A copper complex with 5 nuclei, in a field

An electron spin 1/2 has H = 40 Sᶻ + Σ A S·I (model values, MHz) with 1 × ⁶³Cu (I = 3/2, A = 24), 2 × ¹⁴N (I = 1, A = 15) and 2 × ³¹P (I = 1/2, A = 4). Bound the lowest energy E at M = Sᶻ + Σ Iᶻ = −2, 0 and 3.

Bounds are rounded outwards (lower ones down, upper ones up), and the pieces' minima and the coefficients in Hψ/ψ are rounded down. Gains and percentages come from the printed bounds.

A star of bonds has no sign problem, so by Perron–Frobenius each group's total spin K is maximal in the lowest state, K = (3/2, 2, 1). Give each a piece A S·K + βSᶻ − μm, with m = Sᶻ + Kᶻ. These sum to H − μM if Σβ = 40 + 2μ, and then E ≥ μM + the sum of their minima. Their lower Breit–Rabi levels are −A/4 − μm − ½√(A²(K+½)² + 2Aβm + β²), or AK/2 ± β/2 − μm in the stretched states m = ±(K+½). With μ = 0, β = (24, 12, 4) gives E ≥ −37.750 − 26.610 − 5.124 = −69.484 at every M.

Barta's bound is E ≥ min Hψ/ψ for any ψ > 0, with the off-diagonal elements made negative. View a group as 2K qubits with n up, and take ψ = Π zⁿ. To the diagonal energy, flip-flops add −Σ|A|z(2K − n)/2 with the electron up, and −Σ|A|n/(2z) with it down.

M = −2. The basis state Sᶻ = −1/2, Kᶻ = (3/2, −2, −1) gives E ≤ −(40 + 24×3/2 − 15×2 − 4×1)/2 = −21. With μ = −3.6 the minima are:
  A = 24, β = 14, at m = 0: −6 − ½√(48² + 14²) ≥ −31.000
  A = 15, β = 16.8, at m = −1/2: −3.75 − 1.8 − ½√(37.5² − 252 + 16.8²) ≥ −24.501
  A = 4, β = 2, at m = −1/2: −1 − 1.8 − ½√(6² − 8 + 2²) ≥ −5.629
So E ≥ −31.000 − 24.501 − 5.629 + 7.2 = −53.93. With z = (0.96, 0.44, 1), Hψ/ψ is at least:
  electron up, Σn = 2: −66.76 + 23.52n₁ + 10.8n₂ + 4n₃, least at (0, 0, 2): −58.76
  electron down, Σn = 3: 15 − 24.5n₁ − 24.546n₂ − 4n₃, least at (0, 3, 0): −58.638
So E ≥ −58.76 by Barta. Diagonalizing 15 states certifies [−43.4657, −43.4656], with ⟨Kᶻ⟩ ≈ (−0.13, −0.81, −0.94).

M = 0. The basis state Sᶻ = −1/2, Kᶻ = (3/2, 0, −1) gives E ≤ −(40 + 24×3/2 − 4×1)/2 = −36. With μ = −3 the minima are:
  A = 24, β = 13, at m = 0: −6 − ½√(48² + 13²) ≥ −30.865
  A = 15, β = 16, at m = −1/2: −3.75 − 1.5 − ½√(37.5² − 240 + 16²) ≥ −24.107
  A = 4, β = 5, at m = −1/2: −1 − 1.5 − ½√(6² − 20 + 5²) ≥ −5.702
So E ≥ −30.865 − 24.107 − 5.702 = −60.674. With z = (1.47, 1.47, 1), Hψ/ψ is at least:
  electron up, Σn = 4: −116.02 + 29.64n₁ + 18.525n₂ + 4n₃, least at (0, 2, 2): −70.97
  electron down, Σn = 5: 15 − 20.164n₁ − 12.603n₂ − 4n₃, least at (3, 2, 0): −70.698
So E ≥ −70.97 by Barta. Diagonalizing 22 states certifies [−51.4433, −51.4432], with ⟨Kᶻ⟩ ≈ (0.72, 0.46, −0.88).

M = 3. The basis state Sᶻ = −1/2, Kᶻ = (3/2, 2, 0) gives E ≤ −(40 + 24×3/2 + 15×2)/2 = −53. With μ = −1.6 the minima are:
  A = 24, β = 20, at m = 1: −6 + 1.6 − ½√(48² + 960 + 20²) ≥ −34.666
  A = 15, β = 9, at m = 3/2: −3.75 + 2.4 − ½√(37.5² + 405 + 9²) ≥ −23.100
  A = 4, β = 7.8, at m = 1/2: −1 + 0.8 − ½√(6² + 31.2 + 7.8²) ≥ −5.858
So E ≥ −34.666 − 23.100 − 5.858 − 4.8 = −68.424. With z = (4, 7.1, 29), Hψ/ψ is at least:
  electron up, Σn = 7: −488 + 60n₁ + 60.75n₂ + 60n₃, least at (3, 2, 2): −66.5
  electron down, Σn = 8: 15 − 15n₁ − 8.557n₂ − 2.069n₃, least at (3, 4, 1): −66.297
So E ≥ −66.5 by Barta. Diagonalizing 9 states certifies [−59.6918, −59.6917], with ⟨Kᶻ⟩ ≈ (1.43, 1.93, 0.08).

Each bound's distance from the upper end of E's enclosure, relative to that end's gain below the basis state. The last two bounds optimize a log ψ that is quadratic in the n's:
M | gain | pieces | Barta | quadratic, lower | quadratic, upper
−2 | 22.4656 | 47% | 68% | −43.62 (0.69%) | −43.4650 (<0.01%)
0 | 15.4432 | 60% | 126% | −51.89 (2.9%) | −51.4361 (0.046%)
3 | 6.6917 | 130% | 102% | −59.6918 (<0.01%) | −59.6917 (<0.01%)